Four protons and five neutrons in the 0h11/2 shell with an attraction in J = 11 pairs alone: bounds on the lowest I = 17/2, T = 1/2 level

Four protons and five neutrons occupy one j = 11/2 orbit, a finite basis of 24 states. In MeV,
H = −n₁₁,
where n_J counts the pairs of angular momentum J = 0, …, 11 (isospin 1 for even J, 0 for odd). The lowest level thus has as many J = 11 pairs as its quantum numbers permit. Bound E, the lowest of the 563 levels with total spin I = 17/2 and isospin T = 1/2.

After allowing for any numerical error, bounds are rounded outwards (lower ones down, upper ones up), and the certificate's collected terms down. Gaps and percentages come from the printed numbers.

⟨H⟩ depends only on the mean n_J ≥ 0, so minimizing it under any conditions that every state obeys bounds E from below. There are 9·8/2 = 36 pairs, so E ≥ 36·(−1) = −36. Written as a sum over pairs, T² fixes Y = n₀ + n₂ + n₄ + n₆ + n₈ + n₁₀ at T(T + 1)/2 + 3·9·7/8 = 24. Likewise I² fixes X = 2 n₁ + 6 n₂ + 12 n₃ + 20 n₄ + 30 n₅ + 42 n₆ + 56 n₇ + 72 n₈ + 90 n₉ + 110 n₁₀ + 132 n₁₁ at I(I + 1) + 9·7·j(j + 1) = 323/4 + 9009/4 = 2333. These sum rules give −12.00, at n₄ = 259/22, n₆ = 269/22 and n₁₁ = 12.

The square of the rank-k multipole operator (k = 2, …, 11) can't be negative. Recoupled into pairs, it is G_k = 9 + 2 Σ R_k(J) n_J ≥ 0, with R_k(J) = −12(−1)^J{11/2 11/2 J; 11/2 11/2 k} (a 6j symbol). The isovector one (k ≥ 1) is G′_k = 27 + 2 (Σ_(J even) − 3 Σ_(J odd)) R_k(J) n_J ≥ 0. The SO(5) quasi-spin Casimir gives n₀ = [(9 − v)(21 − v)/4 + t(t + 1) − 3/4]/12 at seniority v and reduced isospin t. State counting allows (v, t) = (3, 3/2), (3, 1/2), (5, 5/2), (5, 3/2) and (5, 1/2), with n₀ = 5/2, 9/4, 2, 19/12 and 4/3, and three more, down to 0, so n₀ ≤ 5/2.

Of these 22 inequalities the minimum violates four. Each step imposes the violated one that raises the bound most. Only the closest runners-up are named, and bounds come from the unrounded minima.
1. G′₁ = 27 − (286 n₀ − 834 n₁ + 262 n₂ − 714 n₃ + 206 n₄ − 498 n₅ + 118 n₆ − 186 n₇ − 2 n₈ + 222 n₉ − 154 n₁₀ + 726 n₁₁)/143 is −61.0 there. Imposing G′₁ ≥ 0 gives E ≥ −7.81, at n₀ ≈ 12.24, n₁ ≈ 4.19, n₁₀ ≈ 11.76 and n₁₁ ≈ 7.81. In its place, G₉ (which was −1.8) would give no gain, G₁₀ (which was −6.3) would give no gain and G′₂ (which was −17) would give no gain.
2. G′₂ = 27 + (10010 n₀ − 27510 n₁ + 7562 n₂ − 15990 n₃ + 2690 n₄ + 210 n₅ − 2590 n₆ + 13314 n₇ − 5110 n₈ + 12090 n₉ − 550 n₁₀ − 18150 n₁₁)/5005 is −1.2 there. Imposing G′₂ ≥ 0 gives E ≥ −7.77, at n₀ ≈ 12.24, n₁ ≈ 3.69, n₃ ≈ 0.544, n₁₀ ≈ 11.76 and n₁₁ ≈ 7.77. In its place, G₃ (which was −27) would give no gain, G₅ (which was −27) would give no gain and G₇ (which was −19) would give no gain.
3. G₃ = 9 − (6006 n₀ + 4998 n₁ + 3198 n₂ + 1006 n₃ − 1058 n₄ − 2450 n₅ − 2730 n₆ − 1722 n₇ + 294 n₈ + 2358 n₉ + 2574 n₁₀ − 2178 n₁₁)/3003 is −26.2 there. Imposing G₃ ≥ 0 gives E ≥ −7.39, at n₂ ≈ 6.78, n₃ ≈ 4.13, n₄ ≈ 7.12, n₅ ≈ 0.483, n₁₀ ≈ 10.10 and n₁₁ ≈ 7.39. In its place, G₁₁ (which was −8.8) would give −7.50.
4. G₄ = 9 + (6006 n₀ + 4326 n₁ + 1614 n₂ − 1058 n₃ − 2593 n₄ − 2345 n₅ − 525 n₆ + 1659 n₇ + 2373 n₈ + 333 n₉ − 2871 n₁₀ + 1089 n₁₁)/3003 is −2.31 there. Imposing G₄ ≥ 0 gives E ≥ −7.38, at n₀ ≈ 3.93, n₂ ≈ 0.424, n₃ ≈ 4.04, n₄ ≈ 9.66, n₅ ≈ 0.592, n₁₀ ≈ 9.98 and n₁₁ ≈ 7.37. In its place, G₆ (which was −2.1) would give −7.39.
5. Imposing n₀ ≤ 5/2 gives E ≥ −7.37, at n₀ = 5/2, n₂ ≈ 3.08, n₃ ≈ 4.02, n₄ ≈ 7.91, n₅ ≈ 0.616, n₆ ≈ 0.568, n₁₀ ≈ 9.94 and n₁₁ ≈ 7.37. In its place, G₉ (which was −2.4) would give −7.37.
Now all 22 hold. For a certificate, subtract the conditions with rounded multipliers, collect terms, and give all 36 pairs the lowest coefficient:
H ≥ H − 0.0825 G′₁ − 0.0381 G′₂ − 0.03056 G₃ − 0.01141 G₄ − 0.002559 (5/2 − n₀) − 0.3863 (Y − 24) + 0.001611 (X − 2333)
≥ 1.8724 − 0.2567 n₀ − 0.2341 n₁ − 0.2567 n₂ − 0.2567 n₃ − 0.2567 n₄ − 0.2566 n₅ − 0.2567 n₆ − 0.1423 n₇ − 0.2386 n₈ + 0.2037 n₉ − 0.2567 n₁₀ − 0.2567 n₁₁
≥ 1.8724 − 36·0.2567 ≥ −7.37.
Leaving out one group at a time, the linear program falls to −12.00 without the G′_k, to −7.50 without the odd-rank G_k, to −7.39 without the even-rank G_k and by just 0.002 (before rounding) without seniority.

Trial states in this sector bound E from above. One of greatest G₂, with n_J ≈ 0.95, 0.89, 3.98, 1.59, 4.92, 1.49, 3.65, 0.86, 2.48, 1.50, 8.02, 5.67, gives E ≤ −5.66. The best I = 17/2, T = 1/2 vector in 11,310 determinants (2 s), with n_J ≈ 0.91, 0.86, 3.93, 1.59, 4.93, 1.52, 3.84, 0.88, 2.39, 1.46, 8.00, 5.68, gives E ≤ −5.68. The best vector's excess of 1.69 MeV over −7.37 comes from the certificate's terms (multiplier times value in the unrounded state), led by 0.4604·1.46 for n₉ (40%), 0.0825·4.63 for G′₁ (23%), 0.0381·7.63 for G′₂ (17%), 0.03056·3.88 for G₃ (7%) and 0.1144·0.880 for n₇ (6%).

For O of the form a†a†a† (T1) or a†a†a (T2), the three-body terms of O†O + OO† ≥ 0 cancel, which leaves 61 matrix conditions on the n_J, of size ≤ 12. Step 5 violates 32, above all T2 at rank 7/2 and isospin 1/2. That one implies 10 n₀ + 41 n₁ + 13 n₂ + 3 n₃ + 6 n₄ − 11 n₅ + 18 n₆ + 12 n₇ + 17 n₈ + 84 n₉ − 21 n₁₀ − 19 n₁₁ ≥ 0, where step 5 has −221, and this cut alone gives −7.06. With all 61, a minimum (uncertified) has n_J ≈ 1.01, 0.96, 4.46, 1.68, 5.04, 1.41, 3.26, 0.70, 1.66, 1.30, 8.57, 5.95.
conditions | E ≥ | gap | time
sum rules | −12.00 | 295% | <1 ms
linear program | −7.37 | 79% | 5 ms
+ T1 | −7.11 | 67% | 50 ms
+ T2 | −5.96 | 13% | 0.1 s
Gaps to the upper bound are shares of the 2.14 MeV of binding below −3.54, the mean energy of all T = 1/2 states. So −5.96 ≤ E ≤ −5.68 MeV, with the lower bound from the T2 row, whose own certificate isn't printed.

For 9 nucleons and I = 17/2, each isospin has its own value of Y, and so its own two lower bounds and upper bound:
T | levels | linear program | + T1, T2 | E ≤
1/2 | 563 | −7.37 | −5.96 | −5.68
3/2 | 487 | −6.78 | −5.57 | −4.90
5/2 | 171 | −5.67 | −4.52 | −3.58
7/2 | 26 | −3.80 | −2.99 | −1.85
9/2 | 1 | 0.00 | 0.00 | 0.01
This proves that T = 1/2 lies lowest, by at least 0.11 MeV.